Four-photon Rabi model with a Kerr term: can a converged truncation be trusted?

A doublet (σz = ±1, σ₊ = σ₋† = |↑⟩⟨↓|) couples to an untruncated oscillator a. In units of a's quantum,
H = a†a + 2.5σz + 0.004a†²a² + 0.004(a⁴ + a†⁴)(σ₊ + σ₋).
Among the states that H connects to |1,↓⟩ (one quantum), the lowest level seems to settle when a few are kept. Is that plateau the sector's ground energy?

Bounds are rounded outwards (lower ones down, upper ones up).

a⁴σ₊ annihilates |1,↓⟩, and a†⁴σ₊ and a†⁴σ₋ alternately generate |1,↓⟩, |5,↑⟩, |9,↓⟩, |13,↑⟩, |17,↓⟩, …. In this chain d(n) = ⟨n|H|n⟩ and β(n) = ⟨n−1|H|n⟩², counting sites from 0.
|8j+1,↓⟩: d(2j) = (8j+1) − 2.5 + 0.004(8j+1)(8j) = 0.256j² + 8.032j − 1.5, β(2j) = 0.000016(8j+1)(8j)(8j−1)(8j−2).
|8j+5,↑⟩: d(2j+1) = (8j+5) + 2.5 + 0.004(8j+5)(8j+4) = 0.256j² + 8.288j + 7.58, β(2j+1) = 0.000016(8j+5)(8j+4)(8j+3)(8j+2).
Thus d = −1.5, 7.58, 6.788, 16.124, 15.588, 25.18, 24.9, 34.748, … and β = 0, 0.00192, 0.048384, 0.27456, 0.91392, 2.29824, 4.8576, 9.120384, ….

Cut after sites 1, 2, 3, 4, 6 and 8, the chain gives the upper bounds −1.50021144, −1.50021158, −1.50021158, −1.50021158, −1.50021158 and −1.50021158.

Further along, a flat wave of alternating sign has about this energy:
n | (d(n) + d(n+1))/2 | β(n+1) | β(n+2) | mean d minus both √β
2 | 11.456 | 0.27456 | 0.91392 | 9.98
4 | 20.384 | 2.29824 | 4.8576 | 16.7
10 | 50.24 | 57.21408 | 81.360384 | 33.7
20 | 110.24 | 777.51744 | 937.584384 | 51.7
40 | 268.64 | 11432.74176 | 12593.328384 | 49.5
100 | 1051.04 | 424118.74752 | 441188.208384 | −264
200 | 3379.04 | 6669017.01312 | 6802811.568384 | −1812
400 | 11875.04 | 105778016.10432 | 106837443.888384 | −8746

Far out, d grows as 0.256j² and √β as 0.256j². Put the amplitudes 1, −1, … on the 4 sites from n = 2j, which have three links between them. The energy is (Σd − 2Σ√β)/4:
j | Σd | Σ√β ≥ | energy ≤
10 | 468.032 | 91.98 | 71.1
50 | 4272.192 | 1992.78 | 71.7
100 | 13635.392 | 7824.78 | −503.5
200 | 47721.792 | 31008.78 | −3573.9
1000 | 1057692.992 | 769440.78 | −120297.1
Its leading term is (0.256 − 6·0.256/4)j² ≈ −0.128j², which tends to −∞. So H has no lower bound in this sector, and −1.50021158 is not a ground-state energy.

Longer cuts give −1.50021158 after site 60, −173.63 after site 100 and −1554 after site 200.